Rydberg blockade on a 6×4 array, at detuning Δ = 0

24 atoms sit on a square grid of spacing 1:
  1  2  3  4
  5  6  7  8
  9 10 11 12
 13 14 15 16
 17 18 19 20
 21 22 23 24
A radius of 1.2 blockades 38 pairs. No such pair may be doubly excited. In units of half the Rabi frequency, H = −Σ σˣᵢ − Δk on the allowed configurations, where k counts excited atoms and Δ = 0. Bound the lowest energy E₀.

Bounds, including those on Hψ/ψ, ⟨k⟩ and the cliques' levels, are rounded outwards (lower ones down, upper ones up). Widths come from the printed bounds.

Keeping the blockade only inside the cliques {1,5}, {2,6}, {3,7}, {4,8}, {9,10}, {11,12}, {13,14}, {15,16}, {17,21}, {18,19}, {20,24}, {22,23} enlarges the space, which can only lower the energy. Each clique is then a superatom whose drive grows as √size, with lowest level −√2 > −1.415, so E₀ ≥ −12×1.415 = −16.98.

Off-diagonal elements are ≤ 0, so E₀ ≥ min Hψ/ψ for any ψ > 0 (Barta). The N(k) configurations with k excitations leave at most F(k) atoms free to be excited. Take ψ = 0.71ᵏ. Then Hψ/ψ (last column) is lowest for an excited set that leaves the most free:
k | N | such a set | its free atoms | F | −k/0.71 − 0.71F ≥
0 | 1 | {} | {1…24} | 24 | −17.04
1 | 24 | {1} | {3,4,6…24} | 21 | −16.32
2 | 238 | {1,3} | {6,8…24} | 18 | −15.6
3 | 1276 | {1,3,6} | {8,9,11…24} | 16 | −15.59
4 | 4072 | {1,3,6,8} | {9,11,13…24} | 14 | −15.58
5 | 8052 | {1,3,6,8,9} | {11,14…24} | 12 | −15.57
6 | 10,010 | {1,3,6,8,9,11} | {14,16…24} | 10 | −15.56
7 | 7836 | {1,3,6,8,9,11,14} | {16,17,19…24} | 8 | −15.54
8 | 3846 | {1,3,6,8,9,11,14,16} | {17,19,21,22,23,24} | 6 | −15.53
9 | 1176 | {1,3,6,8,9,11,14,16,17} | {19,22,23,24} | 4 | −15.52
10 | 226 | {1,3,6,8,9,11,14,16,19,24} | {17,21,22} | 3 | −16.22
11 | 28 | {1,3,6,8,9,11,14,16,17,19,22} | {24} | 1 | −16.21
12 | 2 | {1,3,6,8,9,11,14,16,17,19,22,24} | {} | 0 | −16.91
So this ψ gives E₀ ≥ −17.04. From above, ψ = 0.6ᵏ weights the rows by N×0.36ᵏ, mostly k = 1 (3.5%), k = 2 (12.5%), k = 3 (24.2%), k = 4 (27.8%), k = 5 (19.8%), k = 6 (8.8%) and k = 7 (2.5%). The unrounded weights give ⟨k⟩ ≥ 3.855, so E₀ ≤ −(2/0.6)⟨k⟩ ≤ −12.85.

Now let ψ be any function of k. Barta gives E₀ ≥ −15.57 if every ratio r(k) = ψ(k+1)/ψ(k) has F(k)r(k) ≤ 15.57 − k/r(k−1). Rounding each down:
  r(0) = 15.57/24 → 0.648
  r(1) = (15.57 − 1/0.648)/21 → 0.667
  r(2) = (15.57 − 2/0.667)/18 → 0.698
  r(3) = (15.57 − 3/0.698)/16 → 0.704
  r(4) = (15.57 − 4/0.704)/14 → 0.706
  r(5) = (15.57 − 5/0.706)/12 → 0.707
  r(6) = (15.57 − 6/0.707)/10 → 0.708
  r(7) = (15.57 − 7/0.708)/8 → 0.71
  r(8) = (15.57 − 8/0.71)/6 → 0.717
  r(9) = (15.57 − 9/0.717)/4 → 0.754
  r(10) = (15.57 − 10/0.754)/3 → 0.769
  r(11) = (15.57 − 11/0.769)/1 → 1.265
and finally 15.57 − 12/1.265 ≈ 6.1 ≥ 0. This is a tridiagonal eigenproblem with squared off-diagonals (k+1)F(k) = 24, 42, 54, 64, 70, 72, 70, 64, 54, 40, 33, 12. Rayleigh's upper bound replaces F(k) by its mean (k+1)N(k+1)/N(k), giving 24, 2²×238/24 ≈ 39.7, 3²×1276/238 ≈ 48.3, 4²×4072/1276 ≈ 51.1, 5²×8052/4072 ≈ 49.4, 6²×10010/8052 ≈ 44.8, 7²×7836/10010 ≈ 38.4, 8²×3846/7836 ≈ 31.4, 9²×1176/3846 ≈ 24.8, 10²×226/1176 ≈ 19.2, 11²×28/226 ≈ 15.0, 12²×2/28 ≈ 10.3.

Barta's and Rayleigh's bounds, each optimized separately, with parameters counted after symmetry and widths relative to the 13.1008 that driving provably gains:
  ψ(k), from the two tridiagonal eigenvalues (12 parameters): [−15.5657, −12.8828], 20%
  a factor per excited atom (6 parameters, 0.2 s): [−16.9706, −12.8903], 31%
  × a function of k (17 parameters, 0.8 s): [−15.5657, −12.9131], 20%
  × a factor per free atom (23 parameters, 2 s): [−13.7099, −13.0629], 4.9%
  × pair factors at distance 2 in the blockade graph (37 parameters, 2 s): [−13.4967, −13.0693], 3.3%
  eigenvector (all 36,787 configurations): [−13.1009, −13.1008]

Elsewhere ψ(k) gives [−5.19, −4.96] at Δ = −4, [−30.67, −27.75] at Δ = 2 and [−240.61, −240.51] at Δ = 20. For large Δ the ends approach −12Δ − 12/Δ and −12Δ − 10.3/Δ.